Glauber dynamics of the Ising model with mixed couplings in a field on the martini lattice

Every site of the martini lattice, a honeycomb with every second site replaced by a triangle (each triangle site has 2 triangle bonds and 1 linking bond; each lone site has 3 linking bonds) has a spin + or −. A configuration's weight has a factor 3/4 per triangle bond with equal spins, 3 per linking bond with equal spins and 5 per +. At rate 1 each site is redrawn given the rest. Bound the generator's least nonzero decay rate Δ, for all large periodic systems whose sides are multiples of 6 cells.

All bounds and ranges are rounded outwards (lower limits down, upper ones up). The percentage width comes from the printed bounds.

Dobrushin's bound. A one-site difference between two coupled copies heals at rate 1. It spreads to a neighbour no faster than its influence, the total variation by which it changes that neighbour's law. So Δ ≥ 1 − Σ influence. Throughout, outside neighbours are treated as independent, even if shared or adjacent, which only adds cases. A site's law, as one neighbour (the partner) changes, with one row for each value of its odds:
other neighbours | odds +:− without the partner | P(+) if the partner is +, − | influence
triangle site, triangle bond:
triangle +, linking + | 45:4 | 135/151, 15/16 | 105/2416
triangle +, linking − | 5:4 | 15/31, 5/8 | 35/248
triangle −, linking + | 20:1 | 15/16, 80/83 | 35/1328
triangle −, linking − | 20:9 | 5/8, 80/107 | 105/856
triangle site, linking bond:
triangle ++ | 45:16 | 135/151, 15/31 | 1920/4681
triangle +− | 5:1 | 15/16, 5/8 | 5/16
triangle −− | 80:9 | 80/83, 80/107 | 1920/8881
lone site, linking bond:
linking ++ | 45:1 | 135/136, 15/16 | 15/272
linking +− | 5:1 | 15/16, 5/8 | 5/16
linking −− | 5:9 | 5/8, 5/32 | 15/32
With the largest influences rounded up, weighting triangle and lone sites 17:23 multiplies each term by the neighbour's weight over the site's, and 1 − max(2·35/248 + (23/17)·15/32, (51/23)·0.4102) gives Δ ≥ 0.0835.

Pairs. Minus the generator is a sum H of projectors hₓ = 1 − (conditional average over site x), which commute unless adjacent, so H² ≥ H + Σ{h,h′} over bonds. Also {h,h′} ≥ −c(th + h′/t) for any t > 0, with c the two sites' maximal correlation given the rest. The largest distinct values:
bond | their odds without each other | joint weights | c²
triangle | 45:4, 5:4 | [[675,720], [80,48]] | 25200²/(1395·128·755·768) = 3675/599168
triangle | 5:4, 5:4 | [[75,80], [80,48]] | 2800²/(155·128·155·128) = 1225/61504
triangle | 5:4, 20:9 | [[75,45], [80,27]] | 1575²/(120·107·155·72) = 3675/212288
triangle | 20:9, 20:9 | [[400,240], [240,81]] | 25200²/(640·321·640·321) = 11025/732736
linking | 45:16, 5:1 | [[675,45], [80,48]] | 28800²/(720·128·755·93) = 0.12818
linking | 45:16, 5:9 | [[675,405], [80,432]] | 259200²/(1080·512·755·837) = 0.19227
linking | 5:1, 5:9 | [[75,45], [5,27]] | 1800²/(120·32·80·72) = 75/512
linking | 80:9, 5:9 | [[400,240], [15,81]] | 28800²/(640·96·415·321) = 0.10134
So c ≤ 35/248 on triangle bonds and 0.4385 on linking bonds. Then weighting triangle and lone sites 9:13 multiplies each term by the neighbour's weight over the site's, and 1 − max(2·35/248 + (13/9)·0.4385, (27/13)·0.4385) gives Δ ≥ 0.0843.

The coefficient of h may depend on the other sites, which h leaves alone. An exact check shows {h,h′} + ah + a′h′ ≥ 0 with these a, listed by the site's odds without its partner, for partner +, −:
triangle site, triangle bond: 45:4 → 0.04, 0.16; 5:4 → 0.09, 0.22; 20:1 → 0.03, 0.07; 20:9 → 0.09, 0.23
lone site, linking bond: 45:1 → 0.21, −0.1; 5:1 → 0.37, 0.09; 5:9 → 0.46, 0.21
triangle site, linking bond: 45:16 → 0.56, 0.47; 5:1 → 0.46, 0.33; 80:9 → 0.49, 0.19
Over its bonds, a site's a add up, for example, to 2·0.04 + 0.56 = 0.64 amid triangle ++, linking + (triangle); 2·0.09 + 0.47 = 0.65 amid triangle ++, linking − (triangle); 0.22 + 0.09 + 0.33 = 0.64 amid triangle +−, linking − (triangle); 2·0.23 + 0.19 = 0.65 amid triangle −−, linking − (triangle); 3·0.21 = 0.63 amid linking +++ (lone); −0.1 + 2·0.37 = 0.64 amid linking ++− (lone); 2·0.09 + 0.46 = 0.64 amid linking +−− (lone). The largest possible sum is 0.65, so Δ ≥ 0.35.

Clusters. A semidefinite program shares the products in H² among the bonds and the connected sets of k sites, so that each set's Σb{h,h′} + Σah is ≥ 0 for every boundary. Then Δ ≥ 1 − Σa, summed over the sets that contain a site.
k | shapes | boundary cases | Δ ≥ (each a constant) | Δ ≥ (each a depends on the neighbours) | unknowns in the latter | seconds
2 | 2 | 19 | 0.0863 | 0.372 | 20 | 0.02
3 | 3 | 59 | 0.263 | 0.460 | 66 | 0.06
4 | 4 | 107 | 0.466 | 0.512 | 110 | 0.7
5 | 5 | 241 | 0.481 | 0.514 | 190 | 9.6
Without the positive products of non-neighbours, k = 5 gives 0.416.

Upper bound. Δ ≤ ⟨H²⟩/⟨H⟩ for any test function. Take Σεₓuₓ, with u = 1, −1 on +, − and ε having phases in multiples of π/3 whose differences have mean cosine −1/2 on triangle bonds and 1 on linking bonds (averaging over the pattern's symmetric images gives every such bond that mean), of size 1:3 on triangle and lone sites. With dₓ = hₓuₓ, the ratio is 1 + 2Σ_bonds Re(ε*ε′)⟨dd′⟩/Σ_sites |ε|²⟨d²⟩. Each average lies between its extremes over all boundary conditions of a surrounding patch:
patch | ⟨d²⟩ triangle | ⟨d²⟩ lone | ⟨dd′⟩ triangle | ⟨dd′⟩ linking | Δ ≤
6 sites (0.02 s) | 0.288 to 0.465 | 0.066 to 0.125 | 0.0116 to 0.0391 | −0.049 to −0.0218 | 0.831
10 sites (0.02 s) | 0.334 to 0.377 | 0.088 to 0.119 | 0.0139 to 0.0173 | −0.0476 to −0.029 | 0.745
14 sites (0.05 s) | 0.341 to 0.375 | 0.096 to 0.118 | 0.0141 to 0.0172 | −0.0463 to −0.0355 | 0.689
20 sites (0.8 s) | 0.366 to 0.374 | 0.107 to 0.118 | 0.0164 to 0.0171 | −0.0461 to −0.0415 | 0.636
Per cell, the last is 1 + (−3·0.0164 − 18·0.0415)/(3·0.374 + 9·0.118). So 0.514 ≤ Δ ≤ 0.636, a width of 19% of the upper bound.